Three lower bounds compared for a quadratic-plus-quartic potential in two dimensions

(a) A particle in two dimensions has H = −∇² + V with V = r⁴/10 + r² (ħ²/2m = 1). E₀ is its lowest energy. Bound E₀ by a solvable potential, by a factorization and by Temple's inequality.
(b) As in (a), with V = r⁴/2 + r².

Bounds are rounded outwards (lower ones down, upper ones up). Gaps, percentages and ratios of misses come from the rounded numbers as printed.

(a) The ground state has no node, so work among radial states. Here ∇²ψ = ψ″ + ψ′/r, with weight r.

The harmonic potential V₀ = 121r²/100 has levels eₙ = (11/10)(4n + 2). Since
  V − V₀ + 14/125 = r⁴/10 − 21r²/100 + 14/125 = (1/10)(r² − 21/20)² + 7/4000 ≥ 0
min–max gives E₀ ≥ 11/5 − 14/125 = 261/125.

For real W(r), integrating ‖ψ′ + Wψ‖² by parts gives H = A†A + U, with A = d/dr + W and U = V + div W − W², where div W = W′ + W/r (it is enough to treat ψ that vanish near r = 0). As A†A ≥ 0, E₀ ≥ inf U, and a number lies under U if the difference can be written with no negative term. With W = br² + ar, U = (1/10 − b²)r⁴ − 2abr³ + (1 − a²)r² + 3br + 2a, and inf U is largest near a = 1.07 and b = 0.0513. For W = r²/20 + 16r/15,
  div W = 3r/20 + 32/15 and W² = r⁴/400 + 8r³/75 + 256r²/225
  U = 39r⁴/400 − 8r³/75 − 31r²/225 + 3r/20 + 32/15
  U − 613/288 = (r − 7/6)²(39r²/400 + 29r/240 + 19/20160) + (53/5040)(r − 7/12)² ≥ 0
so E₀ ≥ 613/288 > 2.1284.

Let E₁ be the next level in this sector. The harmonic potential V₀ = 16r²/9 has levels eₙ = (4/3)(4n + 2). Since
  V − V₀ + 14/9 = r⁴/10 − 7r²/9 + 14/9 = (7/72)(r² − 4)² + r⁴/360 ≥ 0
min–max gives E₁ ≥ 8 − 14/9 = 58/9. If E₁ ≥ ρ, then (H − E₀)(H − ρ) ≥ 0, so a state of mean energy η < ρ and variance σ² gives Temple's bounds η − σ²/(ρ − η) ≤ E₀ ≤ η.

For ψ = φ = e^(−3r²/5), (H − 12/5)ψ = (r⁴/10 − 11r²/25)φ. Averaging over the normalized φ², ⟨rⁿ⁺²⟩/⟨rⁿ⟩ = 5(n + 2)/12, so ⟨r²⟩ = 5/6, ⟨r⁴⟩ = 25/18, ⟨r⁶⟩ = 125/36 and ⟨r⁸⟩ = 625/54. Then
  (ψ, (H − 12/5)ψ) = ⟨r⁴/10 − 11r²/25⟩ = 5/36 − 11/30 = −41/180
  ‖(H − 12/5)ψ‖² = ⟨r⁸/100 − 11r⁶/125 + 121r⁴/625⟩ = 25/216 − 11/36 + 121/450 = 427/5400
so η = 12/5 − 41/180 = 391/180 and σ² = 427/5400 − (41/180)² = 881/32400. Thus E₀ ≥ 391/180 − (881/32400)/(58/9 − 391/180) > 2.1658.

So 2.1658 ≤ E₀ ≤ 2.1723, a gap of 0.30% of the zero-point energy. Numerically (uncertified) E₀ ≈ 2.16860. On the same scale the lower bounds 2.0880, 2.1284 and 2.1658 miss it by 3.7%, 1.9% and 0.13%, and the upper by 0.17%. Here Temple's inequality comes 0.0402/0.0028 ≈ 14 times closer than the factorization.

(b) The harmonic potential V₀ = 16r²/9 has levels eₙ = (4/3)(4n + 2). Since
  V − V₀ + 14/45 = r⁴/2 − 7r²/9 + 14/45 = (1/2)(r² − 7/9)² + 7/810 ≥ 0
min–max gives E₀ ≥ 8/3 − 14/45 = 106/45.

With W = br² + ar, U = (1/2 − b²)r⁴ − 2abr³ + (1 − a²)r² + 3br + 2a, and inf U is largest near a = 1.25 and b = 0.179. For W = r²/6 + 5r/4,
  div W = r/2 + 5/2 and W² = r⁴/36 + 5r³/12 + 25r²/16
  U = 17r⁴/36 − 5r³/12 − 9r²/16 + r/2 + 5/2
  U − 179/72 = 17r⁴/36 − 5r³/12 − 9r²/16 + r/2 + 1/72 = (r − 1)²(17r²/36 + 19r/36 + 1/72) + r²/144 ≥ 0
so E₀ ≥ 179/72 > 2.4861.

The harmonic potential V₀ = 9r²/4 has levels eₙ = (3/2)(4n + 2). Since
  V − V₀ + 4/5 = r⁴/2 − 5r²/4 + 4/5 = (1/2)(r² − 5/4)² + 3/160 ≥ 0
min–max gives E₁ ≥ 9 − 4/5 = 41/5.

For ψ = (1 + 3r²/8)φ with φ = e^(−r²), (H − 3)ψ = (3r⁶/16 − 5r⁴/8 + 3r²/8 − 1/2)φ. Averaging over the normalized φ², ⟨rⁿ⁺²⟩/⟨rⁿ⟩ = (n + 2)/4, so ⟨r²⟩ = 1/2, ⟨r⁴⟩ = 1/2, ⟨r⁶⟩ = 3/4, ⟨r⁸⟩ = 3/2, ⟨r¹⁰⟩ = 15/4 and ⟨r¹²⟩ = 45/4. Then
  ‖ψ‖² = ⟨9r⁴/64 + 3r²/4 + 1⟩ = 9/128 + 3/8 + 1 = 185/128
  (ψ, (H − 3)ψ) = ⟨9r⁸/128 − 3r⁶/64 − 31r⁴/64 + 3r²/16 − 1/2⟩ = 27/256 − 9/256 − 31/128 + 3/32 − 1/2 = −37/64
  ‖(H − 3)ψ‖² = ⟨9r¹²/256 − 15r¹⁰/64 + 17r⁸/32 − 21r⁶/32 + 49r⁴/64 − 3r²/8 + 1/4⟩ = 405/1024 − 225/256 + 51/64 − 63/128 + 49/128 − 3/16 + 1/4 = 273/1024
so η = 3 + (−37/64)/(185/128) = 13/5 and σ² = (273/1024)/(185/128) − (2/5)² = 181/7400. Thus E₀ ≥ 13/5 − (181/7400)/(41/5 − 13/5) > 2.5956.

So 2.5956 ≤ E₀ ≤ 2.6000, a gap of 0.17% of the zero-point energy. Numerically (uncertified) E₀ ≈ 2.59844. On the same scale the lower bounds 2.3555, 2.4861 and 2.5956 miss it by 9.3%, 4.3% and 0.11%, and the upper by 0.060%. Here Temple's inequality comes 0.11234/0.00284 ≈ 40 times closer than the factorization.